A particle in a floor plan of 15 rectangles

· A B · ·
· C D E ·
· F G H I
J K L M ·
N · · O ·

The columns are 4, 2, 2, 3 and 3 wide, and the rows, from the top, 1, 2, 1, 3 and 3 high. Bound the lowest eigenvalue λ of the continuum −∇² in the lettered region, with ψ = 0 on its walls. How is the kinetic energy shared between the directions?

Bounds, including the ranges in percent, are rounded outwards (lower ones down, upper ones up). Gaps and those ranges come from the printed bounds.

Enlarging the region lowers λ, so the enclosing 14×10 box gives λ ≥ π²(1/196 + 1/100) ≥ 0.1490. Rounding it into a disc of the same area 82 also lowers it (Faber–Krahn), so λ ≥ 2.4048²π/82 ≥ 0.2215. Along a wall-to-wall chord of length ℓ, the kinetic energy is at least π²/ℓ² per unit probability. Summed over the axis-parallel chords through a point, 1/ℓ² is 1/121 + 1/81 = 202/9801 in M; 1/100 + 1/81 = 181/8100 in H; 1/121 + 1/49 = 170/5929 in K and L; 1/100 + 1/49 = 149/4900 in F and G; 1/81 + 1/49 = 130/3969 in E; 1/121 + 1/36 = 157/4356 in J; and no less in A, B, C, D, I, N and O. So λ ≥ 202π²/9801 ≥ 0.2034.

The inscribed 7×6 rectangle CDEFGHKLM gives λ ≤ 85π²/1764 ≤ 0.4756. A better trial state mixes the normalized ground states of four rectangles, each extended by zero: u₁ on CDEFGHKLM (7×6, level 0.4756), u₂ on ABCDFGKL (4×7, level 0.8183), u₃ on JKLM (11×3, level 1.179) and u₄ on EHMO (3×9, level 1.219). Where they overlap, (∫uᵢuⱼ, ∫∇uᵢ·∇uⱼ) is (0.671, 0.271) for u₁u₂; (0.465, 0.166) for u₁u₃; (0.403, 0.131) for u₁u₄; (0.366, 0.104) for u₂u₃; (0.194, 0.0396) for u₃u₄. These are rounded to the safe side, and ψ = 20u₁ + 3u₂ + 2u₃ + 2u₄ has ∫ψ² ≥ 572.904 and ∫|∇ψ|² ≤ 265.0415, so λ ≤ 0.4627.

Hersch's method gives each shared edge its own number p, and adds p∫ψ² over that edge to the energy on one side and −p∫ψ² on the other, which changes nothing in total. Each rectangle then separates into intervals with these Robin coefficients at their ends (∞ at walls), and λ is at least the lowest rectangle's level. The table gives each interval's two coefficients and its ground state, with rounded constants and coordinates measured within the rectangle, and adds up the exact levels, each rounded down.

rectangle | x ends: ground state | y ends: ground state | level ≥
A | (∞, −0.45): sin(0.271x) | (−0.89, ∞): sin(0.568(1−y)) | 0.073 + 0.322 = 0.395
B | (0.45, ∞): sin(0.997(2−x)) | (−1.19, ∞): sinh(0.769(1−y)) | 0.994 − 0.593 = 0.401
C | (∞, −0.28): sin(0.550x) | (−0.23, 0.89): sin(0.294(2−y) + 0.32) | 0.302 + 0.086 = 0.388
D | (0.28, 0.27): cos(0.502x − 0.51) | (−0.22, 1.19): sin(0.365(2−y) + 0.30) | 0.251 + 0.133 = 0.384
E | (−0.27, ∞): sin(0.247(3−x)) | (−0.26, ∞): sin(0.572(2−y)) | 0.060 + 0.327 = 0.387
F | (∞, −0.23): sin(0.603x) | (−0.17, 0.23): sin(0.143(1−y) + 0.56) | 0.363 + 0.020 = 0.383
G | (0.23, 0.16): cos(0.427x − 0.49) | (0, 0.22): cos(0.453y) | 0.182 + 0.204 = 0.386
H | (−0.16, 3.07): sin(0.340(3−x) + 0.11) | (0.03, 0.26): cos(0.521y − 0.058) | 0.115 + 0.271 = 0.386
I | (−3.07, ∞): sinh(3.07(3−x)) | (∞, ∞): sin(πy) | −9.425 + 9.869 = 0.444
J | (∞, −0.42): sinh(0.382x) | (0.53, ∞): sin(0.732(3−y)) | −0.147 + 0.536 = 0.389
K | (0.42, −0.22): sin(0.0819x + 0.19) | (∞, 0.17): sin(0.614y) | 0.006 + 0.376 = 0.382
L | (0.22, 0.03): cos(0.335x − 0.58) | (∞, 0): sin(πy/6) | 0.112 + 0.274 = 0.386
M | (−0.03, ∞): sin(0.504(3−x)) | (0.85, −0.03): sin(0.362y + 0.40) | 0.253 + 0.130 = 0.383
N | (∞, ∞): sin(πx/4) | (∞, −0.53): sinh(0.471y) | 0.616 − 0.222 = 0.394
O | (∞, ∞): sin(πx/3) | (∞, −0.85): sinh(0.839y) | 1.096 − 0.704 = 0.392

Hence λ ≥ 0.382, set by K. Subdividing tightens this. Each row below uses the optimal p on its grid for the lower bound, and Rayleigh–Ritz with piecewise biquadratic functions for the upper one. Graded parts grow as 1:3:5:… from both ends.

parts per side | numbers p | functions | lower | upper | gap/upper | time
1 | 19 | 39 | 0.386 | 0.420 | 8.1% | 10 ms
2 equal | 98 | 197 | 0.397 | 0.415 | 4.3% | 30 ms
4 equal | 436 | 873 | 0.4052 | 0.4132 | 1.9% | 40 ms
8 equal | 1832 | 3665 | 0.4090 | 0.4126 | 0.87% | 0.2 s
8 graded | 1832 | 3665 | 0.4105 | 0.4123 | 0.44% | 0.2 s
16 graded | 7504 | 15009 | 0.41167 | 0.41216 | 0.12% | 1.0 s

The certificate's 0.382 closes 84% of the gap between Faber–Krahn's 0.2215 and the upper bound 0.41216.

Let T be the ground state's kinetic energy along the x axis. Multiplying that term by t is the same as dividing lengths along the axis by √t, and the new level is at most 0.41216 + (t − 1)T.

t | lower | upper | hence
0.25 | 0.25160 | 0.25219 | T ≤ 0.215
0.64 | 0.34070 | 0.34138 | T ≤ 0.199
0.81 | 0.37482 | 0.37557 | T ≤ 0.197
1.21 | 0.45021 | 0.45114 | T ≥ 0.181
1.44 | 0.4913 | 0.4924 | T ≥ 0.179
4 | 0.8836 | 0.8861 | T ≥ 0.157

With 0.41167 ≤ λ ≤ 0.41216, T is 43% to 48% of λ along x (the best trial state has 45.9%).